Sums of squares for the gap of a 6-state chain with a matrix-product ground state

On an infinite chain with the states |0⟩, |1⟩, |2⟩, |3⟩, |4⟩, |5⟩, Ω has amplitudes ⋯A(s₁)A(s₂)⋯, where
A(0) = [[0,0,0], [2,0,0], [0,1,0]]
A(1) = [[0,2,0], [0,0,1], [0,0,0]]
A(2) = [[1,0,0], [0,2,0], [0,0,1]]
A(3) = [[0,0,2], [0,0,0], [0,0,0]]
A(4) = [[0,0,0], [0,0,0], [1,0,0]]
A(5) = [[0,1,0], [0,0,1], [0,0,0]]
In H = Σhᵢ, each h = 3P₁ + 2P₂ + P₃ + P₄ + 2P₅ + 2P₆ acts on 2 adjacent sites. The P's project on the spans of these vectors:
P₁: |04⟩; |13⟩; |31⟩; |33⟩; |35⟩; |40⟩; |44⟩; |53⟩
P₂: |24⟩ − |42⟩; |00⟩ − |24⟩ − |42⟩
P₃: |10⟩ − |34⟩ − |50⟩; 2|01⟩ − 2|22⟩ + |34⟩; |01⟩ − |05⟩ + 2|34⟩ − 2|50⟩; |01⟩ − 3|05⟩ − 2|34⟩ + |43⟩ + 2|50⟩
P₄: |14⟩ − |54⟩; |02⟩ − |14⟩ − |41⟩ − |54⟩; |02⟩ + |14⟩ − |20⟩ − |45⟩ + |54⟩; |41⟩ − 2|45⟩
P₅: |12⟩ − |30⟩ − |52⟩; |03⟩ − 2|25⟩ + |30⟩; |21⟩ + |30⟩ − 2|52⟩; |03⟩ + |12⟩ − 2|21⟩ + |30⟩ − |52⟩
P₆: |11⟩ − |15⟩; |11⟩ − |23⟩; |11⟩ − |32⟩; |51⟩ − |55⟩; |11⟩ − |51⟩ − |55⟩
Bound the bulk gap Δ.

All bounds are rounded outwards (lower ones down, upper ones up). The percentage width comes from the printed bounds, as does the percentage after “at least”, which is rounded down.

The entries of A(s₁)A(s₂) give the 2-site states that occur in Ω:
(1,1): 4|10⟩ + |22⟩ + 2|34⟩ + 2|50⟩
(1,2): 4|12⟩ + 2|21⟩ + |25⟩ + 2|30⟩ + 2|52⟩
(1,3): 2|11⟩ + 2|15⟩ + 2|23⟩ + 2|32⟩ + |51⟩ + |55⟩
(2,1): 2|02⟩ + |14⟩ + 4|20⟩ + |54⟩
(2,2): 4|01⟩ + 2|05⟩ + |10⟩ + 4|22⟩ + |50⟩
(2,3): 4|03⟩ + |12⟩ + 2|21⟩ + 2|25⟩ + |52⟩
(3,1): 2|00⟩ + |24⟩ + |42⟩
(3,2): 2|02⟩ + |20⟩ + 2|41⟩ + |45⟩
(3,3): |01⟩ + |05⟩ + |22⟩ + 2|43⟩
They span 9 of 36 dimensions. Products of length 2 span all 3×3 matrices and 3 sites have exactly 9 zero-energy states. So on any longer stretch those differ only by their end indices, and Ω is the infinite chain's only one.

The transfer map E(X) = ΣA(s)XA(s)ᵀ is [[1,5,4], [4,4,2], [1,1,1]] on X₁₁,X₂₂,X₃₃, [[2,3], [2,2]] on X₁₂,X₂₃ (likewise transposed) and 1 on X₁₃ (likewise transposed). From (x − 1)²(x − 8)(x² + 2x − 1)(x² − 4x − 2)² = 0 its top eigenvalue is λ = 8, with left eigenvector L = diag(2, 3, 2) and right R = diag(13, 15, 4). The next in modulus is 4.45, so the correlation length is 1.70.

One site has density matrix [[93,0,0,0,0,0], [0,66,0,0,0,36], [0,0,107,0,0,0], [0,0,0,16,0,0], [0,0,0,0,13,0], [0,36,0,0,0,21]]/316. A single mode Σₓe^(ikx)(Oₓ − ⟨O⟩)Ω is orthogonal to Ω, so Δ is at most its energy f/S, where f and S are the Fourier sums over all x of ⟨O₀†HOₓ⟩ and of the connected Cₓ = ⟨O₀†Oₓ⟩. Cₓ and S come from unrounded values. The 9 best distinct bounds from the |s⟩⟨t|, with k the best multiple of π/2 or π/3 for each O:
O | ⟨O⟩ | C₀, C₁, C₂ | f | k | S | Δ ≤
|0⟩⟨0| | 93/316 | 0.208, −0.0660, 0.0201 | 0.2480 − 0.009702 cos k | π | 0.3973 | 0.649
|0⟩⟨2| | 0 | 107/316, 93/1264, 241/5056 | 0.3365 + 0.02581 cos k | 0 | 0.6989 | 0.519
|0⟩⟨4| | 0 | 13/316, 0, 39/10112 | 0.0579 − (11/3792) cos k | 0 | 91/1580 | 0.955
|0⟩⟨5| | 0 | 21/316, 45/2528, 45/20224 | 0.108 + 0.0149 cos k | 0 | 3/28 | 1.15
|1⟩⟨1| | 33/158 | 0.165, −0.0373, 0.0118 | 0.287 − 0.0337 cos k | π | 0.273 | 1.18
|1⟩⟨3| | 0 | 4/79, 0, 1/316 | 0.06576 − 0.006059 cos k | 0 | 76/1185 | 0.931
|2⟩⟨0| | 0 | 93/316, 93/1264, 241/5056 | 0.541 + 0.00623 cos k | 0 | 0.655 | 0.836
|2⟩⟨1| | 0 | 33/158, 33/632, 81/2528 | 0.256523 + 0.0290800 cos k | 0 | 361/790 | 0.626
|2⟩⟨5| | 0 | 21/316, 21/1264, 69/5056 | 0.0848 + 0.00356 cos k | 0 | 253/1580 | 0.552
Optimizing a plane wave of one tensor B that replaces the A's on 1, 2 sites (45, 270 parameters, 0.2 s) gives Δ ≤ 0.103, 0.0863 at k = 0.

Lower bounds. Let εₘ be the least nonzero level of m consecutive terms with open ends. Terms more than 1 apart commute, so their products are ≥ 0, and ‖h‖ ≤ 3. Squaring the block and adding its translates, as Knabe did, then gives Δ ≥ (mεₘ − 3)/(m − 1), which no length below makes positive. More flexibly, a semidefinite program makes Σᵢⱼhᵢhⱼ/(m − |i − j|) − γΣhᵢ/m + Y⊗1 − 1⊗Y ≥ 0 on the block, where Y acts on the excited states of m − 1 terms, within each class of strings that they connect. Over all translates Y cancels and only distant products are missing, so H² ≥ γH and Δ ≥ γ.
m | largest matrix | εₘ ≥ | unknowns in Y | γ | seconds
2 | 36 | 0.1847 | 56 | fails (≈ −0.82) | 0.1
3 | 184 | 0.1559 | 2525 | 0.0513 | 10

What mattered at m = 3. Each version of that inequality is limited by a worst block state (uncertified), whose products at distance 0, 1, … add up to about the best γ, in units of its energy. With Y = 0 it has 9, 61, 30% of its energy on successive terms, whereas Y forces equal shares.
version | % of its energy in the leading parts of h | products by distance | γ
Y = 0 | P₂: 31, P₄: 26, P₁: 25, P₃: 14, the rest: 4 | 1.856, −2.513, 0.087 | none
no products beyond distance 1 | P₃: 31, P₅: 25, P₁: 18, P₄: 13, the rest: 13 | 1.734, −2.160 | none
full | P₄: 33, P₂: 22, P₁: 15, P₃: 13, the rest: 17 | 1.6871, −1.7714, 0.1356 | 0.0513
The best trial state puts 13, 29, 12, 38, 7, 1% of its energy in P₁, P₂, P₃, P₄, P₅, P₆.

So 0.0513 ≤ Δ ≤ 0.0863, a width of 41% of the upper bound. The level ε₃ exceeds Δ by at least 80%. A ring of 5 sites has gap 0.0785 (uncertified).